Forces and potentials from energy bounds for ¹A₁g, ³T₁u and ¹T₁u in H₆⁴⁺ (regular octahedron, R = 1.25 bohr)

Two electrons move in the continuum around fixed nuclei: H(1) and H(2) are the poles of a regular octahedron with every edge R, and H(3), H(4), H(5) and H(6) go round its equator, where R = 1.25. In atomic units Ĥ = h₁ + h₂ + 1/r₁₂, with h = −∇²/2 − 1/r_H(1) − 1/r_H(2) − 1/r_H(3) − 1/r_H(4) − 1/r_H(5) − 1/r_H(6). Energies omit the nuclear repulsion, 12·1/1.25 + 3·1/1.768 ≈ 11.297. The point group is Oh, with H(1) at (0, 0.88, 0) and the others placed by symmetry. In each of the sectors ¹A₁g (totally symmetric), ³T₁u (transforming like z) and ¹T₁u, the levels are E₀ ≤ E₁ ≤ …, with each multiplet counted once. What does an enclosure of E₀ prove about the exact state?

Bounds are rounded outwards (lower ones and ρ down, upper ones up), and the factor 2λ + 2c − s is rounded up. Relative widths come from the printed numbers.

Certified lower bounds on the levels of h include −4.872 (1a₁g), −3.296 (1t₁u), −2.196 (2a₁g), −1.598 (2t₁u) and −1.136 (3t₁u). Their sums bound the levels of Ĥ, as the repulsion is positive. Bazley's projection, 1/r₁₂ ≥ (Q r₁₂ Q)⁻¹ with Q spanned by the pairs of 35 orbitals, restores part of it:

sector | some low configurations without repulsion | Bazley's E₀ ≥ | Bazley's E₁ ≥
¹A₁g | (1a₁g)² −9.744, 1a₁g 2a₁g −7.068, (1t₁u)² −6.592 | −8.848 | −6.515
³T₁u | 1a₁g 1t₁u −8.168, 1a₁g 2t₁u −6.470, 1a₁g 3t₁u −6.008 | −7.545 | −6.089
¹T₁u | 1a₁g 1t₁u −8.168, 1a₁g 2t₁u −6.470, 1a₁g 3t₁u −6.008 | −7.332 | −6.069

A normalized ψ of K correlated Gaussians has λ = ⟨Ĥ⟩ and r = (Ĥ − λ)ψ. Even with half its kinetic energy, h is certified to stay above −5.8. So with T the electrons' kinetic energy and any s > 0, Ĥ + c ≥ (T + s)/2 for c = 11.6 + s/2. Given ρ ≤ E₁ and μ ≥ ⟨r|(Ĥ + c)⁻¹|r⟩, the weighted Temple inequality bounds λ − E₀ by ε = μ(ρ + c)/(ρ − λ). Where Bazley's bound on E₀ is closer, ε is the distance to that. The part χ of ψ orthogonal to the exact state lies above ρ and has ⟨χ|Ĥ − E₀|χ⟩ ≤ ε, so ‖χ‖² ≤ b = ε/(ρ − λ) and ⟨χ|T|χ⟩ ≤ τ = 2ε + (2λ + 2c − s)b. By hydrogen's inequality ⟨χ|1/r|χ⟩ ≤ ‖χ‖‖∇χ‖, its 1/r₁₂ is at most √(bτ), and its Σ1/r over both electrons twice that. For an operator A ≥ 0, √⟨A⟩ obeys the triangle inequality, so the exact mean lies between the two values (√⟨ψ|A|ψ⟩ ± √⟨χ|A|χ⟩)², once the larger is divided by 1 − b. Each step is rounded outwards, with μ covering the rounding of λ, and each ± has one more unit in its last digit for the rounding of the root before it. Each Σ1/r is averaged over equivalent centres.

¹A₁g has ρ = −6.515, s = 2 and c = 12.6. Some smaller bases give:

K | λ | μ | ε | b | τ | √(T in ψ) ± √τ | exact T
4 | −8.7986 | 0.0104 | 0.0278 | 0.0122 | 0.125 | 1.516 ± 0.355 | [1.3, 3.6]
8 | −8.80175 | 0.00224 | 0.00597 | 0.00262 | 0.0267 | 1.517 ± 0.165 | [1.8, 2.9]
16 | −8.802537 | 0.000254 | 0.000676 | 0.000296 | 0.00301 | 1.5172 ± 0.0550 | [2.13, 2.48]

At K = 32 (62 s), λ = −8.8026218 and μ = 1.97×10⁻⁵. Rounding up, ε = 0.0000525, b = 0.0000525/2.2876218 = 2.30×10⁻⁵, τ = 2·0.0000525 + 5.60·2.30×10⁻⁵ = 0.000234 and √(bτ) = 7.34×10⁻⁵.

A | mean in ψ | its root ± √(bound in χ) | exact mean | relative width
T | 2.30183 | 1.5172 ± 0.0154 | [2.255, 2.349] | 4.1%
1/r₁₂ | 0.875503 | 0.93568 ± 0.00858 | [0.859, 0.892] | 3.8%
Σ1/r_H(1) | 1.99666 | 1.4130 ± 0.0123 | [1.961, 2.032] | 3.6%

³T₁u has ρ = −6.089, s = 2 and c = 12.6. Some smaller bases give:

K | λ | μ | ε | b | τ | √(T in ψ) ± √τ | exact T
8 | −7.5218 | 0.00938 | 0.0232 | 0.0162 | 0.179 | 1.708 ± 0.425 | [1.6, 4.7]
16 | −7.52529 | 0.00162 | 0.00735 | 0.00512 | 0.0565 | 1.708 ± 0.239 | [2.1, 3.9]
32 | −7.525861 | 0.000207 | 0.000939 | 0.000654 | 0.00721 | 1.7079 ± 0.0851 | [2.63, 3.22]

At K = 64 (81 s), λ = −7.525932 and μ = 2.26×10⁻⁵. Rounding up, ε = 0.000103, b = 0.000103/1.436932 = 7.17×10⁻⁵, τ = 2·0.000103 + 8.15·7.17×10⁻⁵ = 0.000791 and √(bτ) = 0.000239.

A | mean in ψ | its root ± √(bound in χ) | exact mean | relative width
T | 2.91687 | 1.7079 ± 0.0283 | [2.82, 3.02] | 6.9%
1/r₁₂ | 0.62036 | 0.7876 ± 0.0156 | [0.595, 0.646] | 8.2%
Σ1/r_H(1) | 1.84386 | 1.3579 ± 0.0220 | [1.78, 1.91] | 7.1%

¹T₁u has ρ = −6.069, s = 2 and c = 12.6. Some smaller bases give:

K | λ | μ | ε | b | τ | √(T in ψ) ± √τ | exact T
8 | −7.2620 | 0.0126 | 0.0690 | 0.0579 | 0.641 | 1.665 ± 0.802 | [0.7, 6.5]
16 | −7.2662 | 0.00267 | 0.0146 | 0.0122 | 0.135 | 1.666 ± 0.369 | [1.6, 4.2]
32 | −7.26711 | 0.000346 | 0.00189 | 0.00158 | 0.0175 | 1.666 ± 0.134 | [2.34, 3.25]

At K = 64 (82 s), λ = −7.267237 and μ = 3.98×10⁻⁵. Rounding up, ε = 0.000217, b = 0.000217/1.198237 = 0.000182, τ = 2·0.000217 + 8.67·0.000182 = 0.00202 and √(bτ) = 0.000607.

A | mean in ψ | its root ± √(bound in χ) | exact mean | relative width
T | 2.77521 | 1.6659 ± 0.0451 | [2.62, 2.93] | 11%
1/r₁₂ | 0.81938 | 0.9052 ± 0.0248 | [0.775, 0.866] | 11%
Σ1/r_H(1) | 1.81030 | 1.3455 ± 0.0350 | [1.71, 1.91] | 11%

The total energy E is E₀ ∈ [λ − ε, λ] plus the centres' own [11.2970, 11.2971]. The virial theorem gives the force on a uniform stretch, −R dE/dR = E + ⟨T⟩:

state | E | E + ⟨T⟩ | dE/dR | the frame tends to
¹A₁g | [2.4943, 2.4945] | [4.7493, 4.8435] | [−3.875, −3.799] | expand
³T₁u | [3.7709, 3.7712] | [6.5909, 6.7912] | [−5.44, −5.27] | expand
¹T₁u | [4.0295, 4.0299] | [6.6495, 6.9599] | [−5.57, −5.31] | expand

The exact means are ordered (with overlapping ones in braces) as follows.
T: ¹A₁g < {¹T₁u, ³T₁u}
1/r₁₂: ³T₁u < {¹T₁u, ¹A₁g}
Σ1/r_H(1): {¹T₁u, ³T₁u} < ¹A₁g